Saturation field of competing exchange on a bond-depleted hyperkagome lattice, J = (−1, 0.5)

Spins 1/2 sit on an infinite hyperkagome lattice with 1/4 of its bonds removed. Its 3D cell has six sites (A1 to A3, B1 to B3), and B2(−1,0,0) is B2 shifted by (−1,0,0) cells. Each cell's nine bonds form two symmetry classes:
class 1, J₁ = −1: A1–B1, A1–B2(−1,0,0), A2–B1(0,−1,0), A2–B3, A3–B2, A3–B3(1,1,1) (making chains)
class 2, J₂ = 0.5: A1–A2, A1–A3, A2–A3 (making triangles)
H = Σ J Sᵢ·Sⱼ − h Σ Sᶻᵢ counts each bond once, with ħ = 1. Bound h*, the least h at which the fully polarized state is a ground state.

Bounds are rounded outwards (lower ones down, upper ones up). Gaps come from the printed bounds.

Let p₁, p₂ average the singlet projector Π = 1/4 − S·S by class, and n average ν = 1/2 − Sᶻ. A cell's energy exceeds the polarized state's by 6p₁ − 1.5 p₂ + 6hn. Since 0 ≤ Πᵢⱼ ≤ νᵢ + νⱼ, and the antiferromagnetic couplings sum to 1 at A1 and 0 at B1, h* ≤ 1.

Give a magnon, or one flipped spin, the amplitudes u = −7, 10, −7, −6, −5, 6 on A1, A2, A3, B1, B2, B3, changing sign with each step along the second axis. A bond's Π is then (Δu)²/2, and by class Σ(Δu)² is 2 × 1² + 2 × 2² + 2 × 4² = 42 and 2 × 17² = 578. So h* ≥ (−42 + 0.5 × 578)/(2 × 295) = 247/590 > 0.418.

This optimized state lies below the polarized one for h under its entry, by interval arithmetic.
state | h* ≥
one magnon, with Bloch phases (120°, 120°, 0°) per cell | 0.443
A search for compact bound states of two, three or four magnons found none that beats one magnon.

Spread the coefficients of 6p₁ − 1.5 p₂ + 6hn over a cluster to make an operator W, perhaps with added terms whose weights cancel over equivalent places. If W ≥ 0, then summing its symmetry copies shows that no state lies below the polarized one, so h* ≤ h. Here is one of 12 clusters tried with tuned weights, the best trade-off of bound and simplicity in its size range:
I, A1 with two of its four neighbours and two further sites: A1, A2, A3, B3, B3(1,1,1)
The table has the best h at which a search by Newton's method certified each, to 0.001, with the number of free weights in brackets.
cluster | sites | equal weights | tuned weights | added pair terms | added three-site terms | gap relative to 0.443 | seconds
I | 5 | 0.631 | 0.444 (2) | 0.444 (4) | 0.444 (5) | 0.23% | 0.3

At h = 0.45, number the sites of I from 1 to 5 and share out these weights evenly:
Π, class 1, total 6: 6 over 2–4, 3–5
Π, class 2, total −1.5: −1 over 1–2, 1–3; −0.5 over 2–3
ν, A sites, total 1.35: 0.75 over 1; 0.6 over 2, 3
ν, B sites, total 1.35: 1.35 over 4, 5
With 1 to 5 flipped spins, W's lowest levels are 0.0044, 0.31, 0.76, 1.4, 2.7. Interval Cholesky factorization proves W ≥ 0.0044 outside the polarized state, where it vanishes, so h* ≤ 0.45. The table's 0.444 comes from a separate certificate at that h, with the weights tuned to seven decimals.

The best upper bound is the table's entry for I with tuned weights, whose certificate isn't printed. So 0.443 ≤ h* ≤ 0.444. The two sides are only 0.001 apart.